Band bottom of a hexagonal array of antidots with space group P321

A particle in the infinite continuum has H = −∇²/(4π²) + V. The cell is spanned by two unit vectors 120° apart and a perpendicular one of length 1.6. With centres in fractional coordinates, V = 0.8 in balls of radius 0.13 centred at (1/15, 2/3, 0.8), (1/3, 0.4, 0.8), (0.4, 1/3, 0.2), (0.6, 14/15, 0.8), (2/3, 1/15, 0.2) and (14/15, 0.6, 0.2); and V = 0 elsewhere. Bound its least energy E₀.

Bounds are rounded outwards (lower ones down, upper ones up), and each term in a sum's upper bound is rounded up. Percentage widths come from the printed numbers.

The balls fill f = 6×(4π/3)×0.13³/(1.6×√3/2) ≈ 0.039849 of the cell. So ⟨V⟩ ≈ 0.031879, its variance is σ² ≈ 0.024487, and 0 ≤ E₀ ≤ 0.03188. Wave vectors are listed in the reciprocal basis, so exp(2πi G·r) is periodic for integers G = (h, j, l), and |G|² = (4/3)[h² + hj + j² + (75/256)l²]. The ground state is periodic, and every wave but the constant has kinetic energy t = |G|² ≥ 0.390625. Temple's bound is ⟨V⟩ − σ²/(0.390625 − ⟨V⟩) ≥ −0.0364, no better than min V. Capping all those t at 0.390625 lowers H to 0.390625 + V minus 0.390625 times the projector on the constant. So E is a lower bound if 0.390625 + V − E is positive, with harmonic mean at least 0.390625. At E = 0.01055 that mean is 1/(0.039849/1.180075 + 0.960151/0.380075) ≈ 0.390628.

The Fourier coefficients are V(G) = V f F S, where F = 3(sin x − x cos x)/x³ at x = 2π|G| × radius, and S is the mean of exp(−2πi G·r) over the centres. Let w sum |V(G)|² over a set of equivalent G, so that by Parseval the w total σ². Off the constant, H ≥ t, so by the Schur complement any E below 0.390625 with Σ w/(t − E) ≤ ⟨V⟩ − E is a lower bound. Try E = 0.02457, with F and w calculated from unrounded values:

G | count | t | x | F | S | w | w/(t − 0.02457) ≤
(0, 0, 1) | 2 | 25/64 | 0.51 | 0.974 | 0.309 | 0.0001842 | 0.000504
(1, 0, 0) | 6 | 4/3 | 0.94 | 0.914 | −0.132 | 8.85×10⁻⁵ | 0.000068
(0, 0, 2) | 2 | 1.5625 | 1.02 | 0.900 | −0.809 | 0.0010765 | 0.000700
(1, 0, 1) | 6 | 331/192 | 1.07 | 0.890 | 0.176 | 0.000150 | 0.000089
(0, 1, 1) | 6 | 331/192 | 1.07 | 0.890 | −0.258 | 0.000321 | 0.000189
(1, 0, 2) | 6 | 139/48 | 1.39 | 0.820 | 0.241 | 0.000238 | 0.000083
(0, 1, 2) | 6 | 139/48 | 1.39 | 0.820 | −0.028 | 3.11×10⁻⁶ | 0.000002
(0, 0, 3) | 2 | 225/64 | 1.53 | 0.784 | −0.809 | 0.000818 | 0.000235

The remaining 0.021608, or 88% of σ², has t ≥ 4 and adds at most 0.005436. The total, 0.007306, is under ⟨V⟩ − E ≥ 0.007309, so E₀ ≥ 0.02457, which beats 0.01055.

Now keep all waves below t = Λ, and write [g] for a function's matrix in them. Schur's bound subtracts ([V²] − [V]²)/(Λ − E) from [V]. Capping the kinetic energy at Λ replaces [V] by [1/(Λ + V − E)]⁻¹ − Λ + E, since a positive g is at least [1/g]⁻¹. Either way, E is a lower bound if t plus that matrix has no eigenvalue below E.

waves | Λ | Ritz (upper) | Schur | capped | width/(⟨V⟩ − E₀) | time
1 | 0.391 | 0.032 | −0.027 | 0.010 | 606% | 8 ms
23 | 2.90 | 0.0304 | 0.0231 | 0.0245 | 163% | 6 ms
43 | 4.39 | 0.0296 | 0.0257 | 0.0262 | 94% | 9 ms
135 | 8.85 | 0.0288 | 0.0275 | 0.0275 | 36% | 67 ms
391 | 52/3 | 0.02829 | 0.02797 | 0.02798 | 8.5% | 1.0 s
989 | 31.1 | 0.02825 | 0.02810 | 0.02810 | 4.1% | 12 s

So 0.02810 ≤ E₀ ≤ 0.02825. The table's percentages take ⟨V⟩ − E₀ as 0.003629. From 135 waves on, the width falls about as Λ^−1.7. The Ritz state has kinetic energy 0.0033, and 3.1% of its weight in the balls, which fill 4.0%.

Second-order perturbation theory has Σw/t ≈ 0.000472 + 0.000066 + 0.000689 + 0.000087 + 0.000186 + 0.000082 + 0.000001 + 0.000233, plus at most 0.005402. Its energy, in [0.02466, 0.03007], isn't placed on either side of E₀ by these bounds.

At other strengths:

V scaled by | ⟨V⟩ | capped, one wave | E₀ from 391 waves
−1 | −0.03188 | −0.43782 | [−0.03685, −0.03636]
0.25 | 0.00797 | 0.00531 | [0.007704, 0.007727]
1 | 0.03188 | 0.01055 | [0.02798, 0.02829]
4 | 0.12752 | 0.01392 | [0.0810, 0.0839]